Bounds along a uniform stretch of LiH₃⁴⁺ (regular tetrahedron)

Two electrons move in the continuum around fixed nuclei: Li, H(1), H(2) and H(3) form a regular tetrahedron of edge R. In atomic units Ĥ = h₁ + h₂ + 1/r₁₂ + 12/R, with h = −∇²/2 − 3/r_Li − 1/r_H(1) − 1/r_H(2) − 1/r_H(3), and the last term of Ĥ is the Coulomb energy among the centres. The point group is C3v, with Li at (0, 0, 0.41)R, H(1) at (0.58, 0, −0.41)R, H(2) at (−0.29, 0.50, −0.41)R and H(3) at (−0.29, −0.50, −0.41)R. Enclose the lowest singlet and triplet at R = 0.8, 1.5 and 2.5, and the two-electron levels between those sizes.

Bounds are rounded outwards (lower ones down, upper ones up), with a²L rounded down and the tangents' coefficients up. Gaps come from the printed numbers.

Certified lower bounds on the lowest few levels of h are:

R | 1a₁ | 2a₁ | 1e | 3a₁
0.8 | −8.417 | −4.614 | −3.867 | −2.971
1.5 | −6.538 | −3.865 | −3.128 | −2.434
2.5 | −5.706 | −2.888 | −2.436 | −2.041

The electrons' repulsion is positive, so filling those levels gives a lower bound, called bare. Bazley's bound restores part of the repulsion, by the Cauchy–Schwarz inequality 1/r₁₂ ≥ (Q r₁₂ Q)⁻¹ on a set Q of orbital pairs. Correlated Gaussians give the upper bound. If that lies below Bazley's bound ρ on the next level of the same symmetry (or a later one, if several are treated together), their residual, weighted by the inverse kinetic energy, gives a third lower bound (Temple and Lehmann). The lowest singlet has no node and so is totally symmetric, while for other spins the lower bounds are taken over every symmetry and Gaussians are tried in the likeliest. The leading configurations' weights are uncertified. These first tables omit the Coulomb energy among the centres, and give in brackets the gap to the upper bound as a share of the trial function's mean electron repulsion W.

R | lowest singlet found | W | bare | Bazley | ρ | best enclosure
0.8 | ¹A₁ (1a₁)² 98% | 1.647 | −16.834 | −15.165 (5.9%) | −11.735 | [−15.0674506, −15.0674074] (0.0026%)
1.5 | ¹A₁ (1a₁)² 95% | 1.509 | −13.076 | −11.542 (9.4%) | −9.557 | [−11.4000263, −11.3999772] (0.0033%)
2.5 | ¹A₁ (1a₁)² 96% | 1.556 | −11.412 | −9.854 (10%) | −8.037 | [−9.6965996, −9.6965829] (0.0011%)

R | lowest triplet found | W | bare | Bazley | ρ | best enclosure
0.8 | ³A₁ 1a₁ 2a₁ 99% | 0.946 | −13.031 | −12.068 (1.5%) | −10.677 | [−12.054498, −12.054196] (0.032%)
1.5 | ³A₁ 1a₁ 2a₁ 99% | 0.689 | −10.403 | −9.706 (2.7%) | −8.344 | [−9.687779, −9.687668] (0.016%)
2.5 | ³A₁ 1a₁ 2a₁ 97% | 0.491 | −8.594 | −8.078 (1.8%) | −7.176 | [−8.069330, −8.069203] (0.026%)

R | triplet − singlet with Bazley's bounds | with the best
0.8 | [2.9994074, 3.110804] | [3.0129094, 3.0132546]
1.5 | [1.6939772, 1.854332] | [1.7121982, 1.7123583]
2.5 | [1.6185829, 1.784797] | [1.6272529, 1.6273966]

Scaling lengths by R turns R²Ĥ into a kinetic energy plus R times a fixed potential, so for the total energy R²E is concave. At each size a, adding the centres' unrounded energy gives totals L ≤ E ≤ U. Chords of a²L bound R²E from below, and the trial function, of kinetic energy T, gives the tangent a²T + a(U − T)R from above. U is raised by 0.0001, which covers the rounding of T for R ≥ a/2.

a | singlet [L, U] | T | a²L | tangent | halfway to the next size
0.8 | [−0.0675, −0.0673] | 7.8871 | −0.0432 | 5.0478 − 6.3635R | E(1.15) ∈ [−3.0, −1.7]
1.5 | [−3.4001, −3.3998] | 7.0287 | −7.6503 | 15.8146 − 15.6427R | E(2) ∈ [−4.79, −3.86]
2.5 | [−4.8966, −4.8964] | 7.2256 | −30.6038 | 45.1600 − 30.3050R | —

a | triplet [L, U] | T | a²L | tangent | halfway to the next size
0.8 | [2.9455, 2.9460] | 8.0795 | 1.8851 | 5.1709 − 4.1068R | E(1.15) ∈ [−0.73, 0.26]
1.5 | [−1.6878, −1.6875] | 6.1854 | −3.7976 | 13.9172 − 11.8093R | E(2) ∈ [−3.03, −2.43]
2.5 | [−3.2694, −3.2691] | 5.2822 | −20.4338 | 33.0138 − 21.3782R | —